An electron in a layer with a Coulomb-like wall potential, an electric field and a magnetic field: hypervirial bounds

In effective atomic units, H = −½ d²/dz² − 0.5/z + 2z + 0.125z² acts in the 1D continuum region 0 < z < 2, with ψ = 0 on both walls. The electric force is 2, towards the left wall. A magnetic field B = 0.5 lies in the plane of the walls, and the momentum along them centres its parabola at z = 0. Use moments of the density to locate E, the lowest level, and its force on the wall at z = R = 2, meaning −∂E/∂R at fixed potential.

Bounds, including intermediate ones, are rounded outwards (lower ones down, upper ones up). Gaps come from the printed numbers.

With z = 2x and e = 8E, u = ψ obeys −u″ + Qu = eu, where Q = −2/x + 32x + 4x². Let ∫u² dx = 1 and w = u′(1)². For g(0) = 0, the commutator with g∂ + ∂g gives ⟨Dg⟩ = g(1)w, where Dg = ½g‴ + 2(e − Q)g′ − Q′g. So
  g = x: w = 2e + 2⟨1/x⟩ − 96⟨x⟩ − 16⟨x²⟩
  g = x²: w = 4e⟨x⟩ + 6 − 160⟨x²⟩ − 24⟨x³⟩
  g = x³: w = 6e⟨x²⟩ + 3 + 10⟨x⟩ − 224⟨x³⟩ − 32⟨x⁴⟩
  g = x⁴: w = 8e⟨x³⟩ + 12⟨x⟩ + 14⟨x²⟩ − 288⟨x⁴⟩ − 40⟨x⁵⟩
  g = x⁵: w = 10e⟨x⁴⟩ + 30⟨x²⟩ + 18⟨x³⟩ − 352⟨x⁵⟩ − 48⟨x⁶⟩
  g = x⁶: w = 12e⟨x⁵⟩ + 60⟨x³⟩ + 22⟨x⁴⟩ − 416⟨x⁶⟩ − 56⟨x⁷⟩
  g = x⁷: w = 14e⟨x⁶⟩ + 105⟨x⁴⟩ + 26⟨x⁵⟩ − 480⟨x⁷⟩ − 64⟨x⁸⟩
If Dg > 0 inside and g(1) ≤ 0, the two sides have opposite signs, so no level has that e. Dg is linear in e, so checking two energies excludes all between. The windows below are placed knowing the levels, from local-energy bounds.

The terms 2z + 0.125z² are at least 0. Removing the wall at z = 2 lowers every level, to the Coulomb level n = 1, so E ≥ −0.5²/(2·1²) = −0.1250. The search therefore starts at e = −1.

g = 2x − 11x² + 17x³ − 9x⁴ has g(1) = −1 and
  x·Dg = e(4x − 44x² + 102x³ − 72x⁴) + 4 − 15x − 130x² + 1602x³ − 3544x⁴ + 2048x⁵ + 360x⁶.
At e = −1 that is 4 − 19x − 86x² + 1500x³ − 3472x⁴ + 2048x⁵ + 360x⁶, which stays above 2.3 on 0 < x < 1, coming closest near x = 0.11.
At e = 12 that is 4 + 33x − 658x² + 2826x³ − 4408x⁴ + 2048x⁵ + 360x⁶, which stays above 0.14 on 0 < x < 1, coming closest near x = 0.25.
This excludes −1 ≤ e ≤ 12.

g = 7x − 47x² + 72x³ − 74x⁵ + 42x⁶ has g(1) = 0 and
  x·Dg = e(14x − 188x² + 432x³ − 740x⁵ + 504x⁶) + 14 − 66x + 48x² + 5188x³ − 13812x⁴ − 1380x⁵ + 26048x⁶ − 13920x⁷ − 2352x⁸.
At e = 12 that is 14 + 102x − 2208x² + 10372x³ − 13812x⁴ − 10260x⁵ + 32096x⁶ − 13920x⁷ − 2352x⁸, which stays above 0.96 on 0 < x < 1, coming closest near x = 0.61.
At e = 15 that is 14 + 144x − 2772x² + 11668x³ − 13812x⁴ − 12480x⁵ + 33608x⁶ − 13920x⁷ − 2352x⁸, which stays above 0.18 on 0 < x < 1, coming closest near x = 0.24.
This excludes 12 ≤ e ≤ 15.

g = x − 51x² + 329x³ − 815x⁴ + 970x⁵ − 563x⁶ + 129x⁷ has g(1) = 0 and
  x·Dg = e(2x − 204x² + 1974x³ − 6520x⁴ + 9700x⁵ − 6756x⁶ + 1806x⁷) + 2 + 681x − 6586x² + 25834x³ − 88792x⁴ + 225351x⁵ − 305486x⁶ + 187648x⁷ − 30392x⁸ − 8256x⁹.
At e = 27 that is 2 + 735x − 12094x² + 79132x³ − 264832x⁴ + 487251x⁵ − 487898x⁶ + 236410x⁷ − 30392x⁸ − 8256x⁹, which stays above 0.44 on 0 < x < 1, coming closest near x = 0.47.
At e = 34 that is 2 + 749x − 13522x² + 92950x³ − 310472x⁴ + 555151x⁵ − 535190x⁶ + 249052x⁷ − 30392x⁸ − 8256x⁹, which stays above 0.3 on 0 < x < 1, coming closest near x = 0.61.
This excludes 27 ≤ e ≤ 34.

Local-energy bounds show that the lowest level is the only one between e = 15 and 27, with the next Δ ≈ 31.6 higher. For each degree of g, linear programs extend chains of excluded windows inwards from those two values until the steps become small, each aimed part of the way to the known level and checked exactly. On what is left, any g with g(1) = 1 puts w between the extremes of Dg.
degree | new windows | e ≥ | e ≤ | gap/Δ | w ≥ | w ≤ | seconds
4 | 0 | 15 | 27 | 0.38 | 0 | 14 | 0.04
6 | 3 | 16 | 27 | 0.35 | 0 | 12 | 0.08
8 | 11 | 18.9 | 22.0 | 0.098 | 4.0 | 6.9 | 0.3
10 | 8 | 19.1 | 21.1 | 0.063 | 4.5 | 6.0 | 0.3
12 | 24 | 19.25 | 19.79 | 0.017 | 4.63 | 5.01 | 0.7
14 | 9 | 19.27 | 19.65 | 0.012 | 4.65 | 4.90 | 0.5
16 | 4 | 19.29 | 19.63 | 0.011 | 4.66 | 4.89 | 0.4
The best of these give 2.411 ≤ E ≤ 2.454, and the force w/(2R³) = w/16 lies between 0.291 and 0.306.

The eigenfunction has e ≈ 19.333, ⟨1/x⟩ ≈ 3.328, ⟨x⟩ ≈ 0.3927 and ⟨x²⟩ ≈ 0.1835 (uncertified), so the first relation reads w ≈ 38.666 + 6.656 − 37.699 − 2.936 ≈ 4.69.